Lattice gas on the breathing pyrochlore lattice, with V₁, V₂, V₃, W₁ and W₂

The infinite breathing pyrochlore lattice has sites (0,0,0), (2,2,0), (2,0,2), (0,2,2), repeated with periods (5,5,0), (5,0,5) and (0,5,5), with metric R² = x² + y² + z². Each site has an occupation n = 0 or 1, and H = Σ V nᵢnⱼ + Σ W nᵢnⱼnₖ, counting each pair once, with couplings labelled by symmetry class. W₁ acts on every image of the equilateral triangle (0,0,0), (2,2,0), (2,0,2) (1 per site). W₂ acts on every image of the equilateral triangle (−3,0,−3), (−3,−3,0), (0,0,0) (1 per site).

class | R² | example | pairs per site
1 | 8 | (0,0,0) to (2,2,0) | 3/2
2 | 18 | (−3,−3,0) to (0,0,0) | 3/2
3 | 38 | (0,0,0) to (5,−3,2) | 6

Bound the least energy per site E₀ at each density θ from 0 to 1, for (V₁, V₂, V₃, W₁, W₂) = (8, −8, 4, 1, −1), (−8, 5, 1, 4, 4), (3, 2, −1, −1, 1), (5, 3, 1, −2, 2) and (6, 3, 2, 1, 3).

With spatial averages θ = ⟨n⟩, P = ⟨nᵢnⱼ⟩ and T = ⟨nᵢnⱼnₖ⟩, the energy per site is E = (3/2)V₁P₁ + (3/2)V₂P₂ + 6V₃P₃ + W₁T₁ + W₂T₂. An inequality that holds in every state of a small cluster can be averaged over all the cluster's symmetry images. That makes it a linear constraint on these moments in any configuration, periodic or not. Below, a, b, c, … are the values on a cluster's sites, in order, and brackets give the classes of their pairs. Coexisting domains of two structures attain the chord between their points (θ, E). Kanamori's method proves a chord to be E₀ by writing E minus the chord as a sum of nonnegative terms.

For (8, −8, 4, 1, −1), E = 12P₁ − 12P₂ + 24P₃ + T₁ − T₂. A search of periodic cells suggests these structures, with moments (θ, P₁, P₂, P₃, T₁, T₂):
I: the empty lattice; (0, 0, 0, 0, 0, 0); E = 0
II: particles only at (0,−3,−3), (−3,0,−3), (−3,−3,0), (0,0,0), with periods (10,0,0), (0,10,0), (0,0,10) (16-site cell, space group P-43m); (1/4, 0, 1/4, 0, 0, 1/4); E = −13/4
III: particles only where y ≡ 0, 7 mod 10 (8-site cell, space group P-4m2); (1/2, 1/6, 1/2, 1/6, 0, 1/2); E = −1/2
IV: vacancies only at (0,−3,−3), (−3,0,−3), (−3,−3,0), (0,0,0), with periods (10,0,0), (0,10,0), (0,0,10) (16-site cell, space group P-43m); (3/4, 1/2, 3/4, 1/2, 1/4, 3/4); E = 17/2
V: the full lattice; (1, 1, 1, 1, 1, 1); E = 24

On the pair a (−3,−3,0), b (0,0,0) [in class 2], L₁ = ⟨a(1−b)⟩ = θ − P₂ ≥ 0.
On the equilateral triangle a (−3,0,−3), b (−3,−3,0), c (0,0,0) [all pairs in class 2; abc in T₂], ⟨ab(1−c) + ac(1−b) + bc(1−a)⟩ = 3P₂ − 3T₂, so L₂ = P₂ − T₂ ≥ 0.
Chord I–II is exact, as E + 13θ = 13L₁ + L₂ + 12P₁ + 24P₃ + T₁ ≥ 0.
On the tetrahedron a (−3,−3,0), b (0,0,0), c (2,0,2), d (0,2,2) [bc, bd in class 1; ab in 2; ac, ad in 3; bcd in T₁], L₃ = ⟨abcd + ad(1−b) + ac(1−b) + b(1−a)(1−c)(1−d)⟩ = θ − 2P₁ − P₂ + 2P₃ + T₁ ≥ 0.
On the regular tetrahedron a (0,0,0), b (2,2,0), c (2,0,2), d (0,2,2), add these lines, whose means follow the arrows:
  −4(a + b + c + d) → −16θ
  4(ab + ac + ad + bc + bd + cd) → 24P₁
  −3(abc + abd + acd + bcd) → −12T₁
Over 2⁴ states the least sum is −4, so L₄ = 1 − 4θ + 6P₁ − 3T₁ ≥ 0.
Chord II–III is exact, as E − (11θ − 6) = L₁ + L₂ + 12L₃ + 6L₄ + 7T₁ ≥ 0.
On (0,0,0), (2,2,0), (2,0,2) [all pairs in class 1; abc in T₁], L₅ = ⟨(1−a)(1−b)(1−c)⟩ = 1 − 3θ + 3P₁ − T₁ ≥ 0.
On the sites of L₄, add:
  a + b + c + d → 4θ
  −2(ab + ac + ad + bc + bd + cd) → −12P₁
  3(abc + abd + acd + bcd) → 12T₁
Over 2⁴ states the least sum is 0, so L₆ = θ − 3P₁ + 3T₁ ≥ 0.
On the tetrahedron a (−3,−3,0), b (0,0,0), c (2,0,2), d (0,2,2) [cd in 1; ab in 2; ac, ad in 3; bcd in T₁], L₇ = ⟨acd(1−b) + b(1−a)(1−d) + b(1−a)(1−c) + (1−a)(1−b)(1−c)(1−d)⟩ = 1 − 2θ + P₁ − P₂ + 2P₃ − T₁ ≥ 0.
Chord III–IV is exact, as E − (36θ − 37/2) = L₁ + L₂ + (13/2)L₅ + (13/2)L₆ + 12L₇ ≥ 0.
On the sites of L₅, ⟨a(1−b)(1−c) + b(1−a)(1−c) + c(1−a)(1−b)⟩ = 3θ − 6P₁ + 3T₁, so L₈ = θ − 2P₁ + T₁ ≥ 0.
Chord IV–V is exact, as E − (62θ − 38) = L₁ + L₂ + 26L₅ + 12L₇ + 39L₈ ≥ 0.

So at chemical potential μ the ground state has θ = 1/4 for −13 < μ < 11, θ = 1/2 for 11 < μ < 36 and θ = 3/4 for 36 < μ < 62. A linear program at fixed θ also bounds E₀, starting from the range that the one-site moment leaves each term alone (Fréchet's inequalities). The table gives its bound at the θ of II, III and IV as larger clusters are admitted, and the worst gap there, relative to the 13/2 by which III beats a random arrangement with the same θ, which has E = 6.

θ | 1/4 | 1/2 | 3/4 | gap
each term alone (Fréchet) | −13/4 | −13/2 | 17/2 | 92%
plus L on ≤ 3 sites | −13/4 | −9/2 | 17/2 | 62%
plus L on ≤ 4 sites | −13/4 | −1/2 | 17/2 | 0

For (−8, 5, 1, 4, 4), E = −12P₁ + (15/2)P₂ + 6P₃ + 4T₁ + 4T₂. The candidates are:
I: θ = 0, E = 0
VI: particles only at (0,0,0), (2,2,0), (2,0,2), (0,2,2), with periods (10,0,0), (0,10,0), (0,0,10) (16-site cell, space group P-43m); (1/4, 1/4, 0, 0, 1/4, 0); E = −2
VII: particles only where y ≡ 0 mod 2 (8-site cell, space group P-4m2); (1/2, 1/2, 1/6, 1/6, 1/2, 0); E = −7/4
VIII: vacancies only at (0,0,0), (2,2,0), (2,0,2), (0,2,2), with periods (10,0,0), (0,10,0), (0,0,10) (16-site cell, space group P-43m); (3/4, 3/4, 1/2, 1/2, 3/4, 1/4); E = 7/4
V: θ = 1, E = 19/2

On (0,0,0), (2,2,0) [in class 1], L₉ = ⟨b(1−a)⟩ = θ − P₁ ≥ 0.
Chord I–VI is exact, as E + 8θ = 4L₈ + 4L₉ + (15/2)P₂ + 6P₃ + 4T₂ ≥ 0.
On the regular tetrahedron a (0,−3,−3), b (−3,0,−3), c (−3,−3,0), d (0,0,0) [all pairs in class 2], the integer N = a+b+c+d has ⟨N⟩ = 4θ and ⟨N²⟩ = 4θ + 12P₂, so (N−1)(N−2) ≥ 0 gives L₁₀ = 1 − 4θ + 6P₂ ≥ 0.
On the tetrahedron a (−3,0,−3), b (−3,−3,0), c (0,0,0), d (0,2,2) [cd in 1; ac, bc in 2; ad, bd in 3; abc in T₂], L₁₁ = ⟨ad(1−c) + abd + bd(1−a)(1−c) + c(1−a)(1−b)(1−d)⟩ = θ − P₁ − 2P₂ + 2P₃ + T₂ ≥ 0.
Chord VI–VII is exact, as E − (θ − 9/4) = 4L₈ + L₉ + (9/4)L₁₀ + 3L₁₁ + T₂ ≥ 0.
On the sites of L₂, L₁₂ = ⟨(1−a)(1−b)(1−c)⟩ = 1 − 3θ + 3P₂ − T₂ ≥ 0.
On the regular tetrahedron a (0,−3,−3), b (−3,0,−3), c (−3,−3,0), d (0,0,0), add:
  a + b + c + d → 4θ
  −2(ab + ac + ad + bc + bd + cd) → −12P₂
  3(abc + abd + acd + bcd) → 12T₂
Over 2⁴ states the least sum is 0, so L₁₃ = θ − 3P₂ + 3T₂ ≥ 0.
On the tetrahedron a (−3,0,−3), b (−3,−3,0), c (0,0,0), d (0,2,2) [cd in 1; ab in 2; ad, bd in 3; abc in T₂], L₁₄ = ⟨abd(1−c) + ac(1−b)(1−d) + c(1−a)(1−d) + (1−a)(1−b)(1−d)⟩ = 1 − 2θ − P₁ + P₂ + 2P₃ − T₂ ≥ 0.
Chord VII–VIII is exact, as E − (14θ − 35/4) = 4L₈ + L₉ + (23/4)L₁₂ + (17/4)L₁₃ + 3L₁₄ ≥ 0.
On the sites of L₂, ⟨a(1−b)(1−c) + b(1−a)(1−c) + c(1−a)(1−b)⟩ = 3θ − 6P₂ + 3T₂, so L₁₅ = θ − 2P₂ + T₂ ≥ 0.
Chord VIII–V is exact, as E − (31θ − 43/2) = 4L₈ + L₉ + (37/2)L₁₂ + 3L₁₄ + (51/2)L₁₅ ≥ 0.
So θ = 1/4 for −8 < μ < 1, θ = 1/2 for 1 < μ < 14 and θ = 3/4 for 14 < μ < 31. At θ = 1/2 the linear program's bound, with Fréchet's inequalities always kept, drops from −7/4 to −29/12 without L₈. No other single L matters there.

For (3, 2, −1, −1, 1), E = (9/2)P₁ + 3P₂ − 6P₃ − T₁ + T₂. The candidates are:
I: θ = 0, E = 0
IX: particles only at (5,2,−3), (0,0,0), (−3,5,2), (2,−3,5), with periods (10,0,0), (0,10,0), (0,0,10) (16-site cell, space group P2₁3); (1/4, 0, 0, 1/8, 0, 0); E = −3/4
X: particles only where 2x + y ≡ 0, 6, 7, 9 mod 10 (8-site cell, space group C222₁); (1/2, 1/6, 1/6, 1/3, 0, 0); E = −3/4
XI: vacancies only at (5,2,−3), (0,0,0), (−3,5,2), (2,−3,5), with periods (10,0,0), (0,10,0), (0,0,10) (16-site cell, space group P2₁3); (3/4, 1/2, 1/2, 5/8, 1/4, 1/4); E = 0
V: θ = 1, E = 3/2

On (−5,2,−3), (−3,−3,0), (0,0,0) [bc in 2; ab, ac in 3], (b+c−a)(b+c−a−1) ≥ 0 gives L₁₆ = θ + P₂ − 2P₃ ≥ 0.
On the sites of L₅, ⟨ab(1−c) + ac(1−b) + bc(1−a)⟩ = 3P₁ − 3T₁, so L₁₇ = P₁ − T₁ ≥ 0.
Chord I–IX is exact, as E + 3θ = 3L₁₆ + L₁₇ + (7/2)P₁ + T₂ ≥ 0.
Chord IX–X is exact, as E + 3/4 = (3/4)L₄ + 3L₁₆ + (5/4)T₁ + T₂ ≥ 0.
Chord X–XI is exact, as E − (3θ − 9/4) = (7/4)L₅ + (1/4)L₆ + (1/2)L₁₂ + (1/2)L₁₃ + 3L₁₆ ≥ 0.
Chord XI–V is exact, as E − (6θ − 9/2) = (5/2)L₅ + (3/2)L₈ + 2L₁₂ + 3L₁₅ + 3L₁₆ ≥ 0.
So θ = 1/4 for −3 < μ < 0, θ = 1/2 for 0 < μ < 3 and θ = 3/4 for 3 < μ < 6. At θ = 1/2 the linear program's bound drops from −3/4 to −7/4 without L₁₆. No other single L matters there.

For (5, 3, 1, −2, 2), E = (15/2)P₁ + (9/2)P₂ + 6P₃ − 2T₁ + 2T₂. The candidates are:
I: θ = 0, E = 0
XII: particles only where x − z ≡ 3 mod 5 (4-site cell, space group R3m); (1/4, 0, 0, 0, 0, 0); E = 0
XIII: particles only where y ≡ 2 mod 5 (4-site cell, space group Imm2); (1/2, 1/6, 1/6, 1/6, 0, 0); E = 3
XIV: vacancies only where 4y + z ≡ 0, 7, 8, 12, 13 mod 20 (16-site cell, space group C2); (5/8, 3/8, 1/3, 5/16, 1/4, 1/8); E = 95/16
XV: vacancies only where x + y ≡ 0 mod 5 (4-site cell, space group R3m); (3/4, 1/2, 1/2, 1/2, 1/4, 1/4); E = 9
V: θ = 1, E = 18

Chord I–XII is exact, as E = 2L₁₇ + (11/2)P₁ + (9/2)P₂ + 6P₃ + 2T₂ ≥ 0.
On the tetrahedron a (−3,0,−3), b (−3,−3,0), c (0,0,0), d (0,2,2) [cd in 1; ab, ac, bc in 2; ad, bd in 3], N = a+b+c+d has ⟨N⟩ = 4θ and ⟨N²⟩ = 4θ + 2P₁ + 6P₂ + 4P₃, so (N−1)(N−2) ≥ 0 gives L₁₈ = 1 − 4θ + P₁ + 3P₂ + 2P₃ ≥ 0.
On the tetrahedron a (−3,−3,0), b (0,0,0), c (2,0,2), d (0,2,2) [bc, bd, cd in 1; ab in 2; ac, ad in 3; bcd in T₁], L₁₉ = ⟨abd + abc + acd(1−b) + (1−a)(1−b)(1−c)(1−d)⟩ = 1 − 4θ + 3P₁ + P₂ + 2P₃ − T₁ ≥ 0.
Chord XII–XIII is exact, as E − (12θ − 3) = (3/4)L₁₈ + (9/4)L₁₉ + (1/4)T₁ + 2T₂ ≥ 0.
On the tetrahedron a (−3,0,−3), b (−3,−3,0), c (0,0,0), d (0,2,2) [cd in 1; ad, bd in 3; abc in T₂], L₂₀ = ⟨abcd + a(1−b)(1−c)(1−d) + (1−a)(1−c)(1−d) + (1−a)(1−b)(1−d)⟩ = 2 − 5θ + P₁ + 2P₃ + T₂ ≥ 0.
Chord XIII–XIV is exact, as E − ((47/2)θ − 35/4) = (1/2)L₄ + (1/2)L₅ + (7/4)L₁₂ + (1/4)L₁₃ + 3L₂₀ ≥ 0.
On a (−3,0,−3), b (−3,−3,0), c (0,0,0), d (2,2,0), e (2,0,2), f (0,2,2), add:
  −2(a + b + c + d + e) − 3f → −13θ
  cd + ce + cf + de + df + ef → 6P₁
  ad + af + be + bf → 4P₃
  −(cde + def) → −2T₁
  abc → T₂
Over 2⁶ states the least sum is −5, so L₂₁ = 5 − 13θ + 6P₁ + 4P₃ − 2T₁ + T₂ ≥ 0.
Chord XIV–XV is exact, as E − ((49/2)θ − 75/8) = (1/2)L₅ + (17/8)L₁₂ + (5/8)L₁₃ + (3/2)L₂₀ + (3/4)L₂₁ ≥ 0.
On (0,0,0), (5,−3,2) [in class 3], L₂₂ = ⟨(1−a)(1−b)⟩ = 1 − 2θ + P₃ ≥ 0.
Chord XV–V is exact, as E − (36θ − 18) = (7/2)L₅ + (3/2)L₈ + (17/2)L₁₂ + (21/2)L₁₅ + 6L₂₂ ≥ 0.
So θ = 1/4 for 0 < μ < 12, θ = 1/2 for 12 < μ < 47/2, θ = 5/8 for 47/2 < μ < 49/2 and θ = 3/4 for 49/2 < μ < 36.

For (6, 3, 2, 1, 3), E = 9P₁ + (9/2)P₂ + 12P₃ + T₁ + 3T₂. The candidates are:
I: θ = 0, E = 0
XII: θ = 1/4, E = 0
XVI: particles only where 4x + z ≡ 0, 5, 12, 13 mod 20 (16-site cell, space group C2); (3/8, 1/12, 1/8, 1/16, 0, 0); E = 33/16
XIII: θ = 1/2, E = 17/4
XV: θ = 3/4, E = 55/4
V: θ = 1, E = 59/2

Chord I–XII is exact, as E = 9P₁ + (9/2)P₂ + 12P₃ + T₁ + 3T₂ ≥ 0.
On a (0,−3,−3), b (−3,0,−3), c (−3,−3,0), d (0,0,0), e (2,2,0), f (2,0,2), add:
  −(a + d + e + f) → −4θ
  de + df + ef → 3P₁
  ad − bc → 0, in class 2
  ae + af + be + cf → 4P₃
  −def → −T₁
  abc + bcd → 2T₂
Over 2⁶ states the least sum is −1, so L₂₃ = 1 − 4θ + 3P₁ + 4P₃ − T₁ + 2T₂ ≥ 0.
On a (0,−3,−3), b (−3,0,−3), c (−3,−3,0), d (0,0,0), e (2,2,0), f (2,0,2), g (0,2,2), add:
  −(a + b + c + e + f + g) − 2d → −8θ
  de + df + dg → 3P₁
  ad + bd + cd → 3P₂
  ae + af + be + bg + cf + cg → 6P₃
  efg → T₁
  abc → T₂
Over 2⁷ states the least sum is −2, so L₂₄ = 2 − 8θ + 3P₁ + 3P₂ + 6P₃ + T₁ + T₂ ≥ 0.
Chord XII–XVI is exact, as E − ((33/2)θ − 33/8) = (3/8)L₄ + (3/4)L₂₃ + (3/2)L₂₄ + (11/8)T₁ ≥ 0.
Chord XVI–XIII is exact, as E − ((35/2)θ − 9/2) = (1/2)L₁₃ + (3/2)L₁₉ + (3/2)L₂₄ + T₁ ≥ 0.
On the tetrahedron a (−3,−3,0), b (0,0,0), c (2,0,2), d (0,2,2) [ab in 2; ac, ad in 3; bcd in T₁], L₂₅ = ⟨abcd + b(1−a)(1−c)(1−d) + (1−a)(1−b)(1−d) + (1−a)(1−b)(1−c)⟩ = 2 − 5θ + P₂ + 2P₃ + T₁ ≥ 0.
Chord XIII–XV is exact, as E − (38θ − 59/4) = 2L₅ + (1/4)L₆ + (3/4)L₁₂ + (15/4)L₂₀ + (9/4)L₂₅ ≥ 0.
Chord XV–V is exact, as E − (63θ − 67/2) = 11L₅ + 12L₈ + (21/2)L₁₂ + (27/2)L₁₅ + 12L₂₂ ≥ 0.
So θ = 1/4 for 0 < μ < 33/2, θ = 3/8 for 33/2 < μ < 35/2, θ = 1/2 for 35/2 < μ < 38 and θ = 3/4 for 38 < μ < 63.

The searches whose results were kept took 0.6 s, with candidate clusters and inequalities already listed.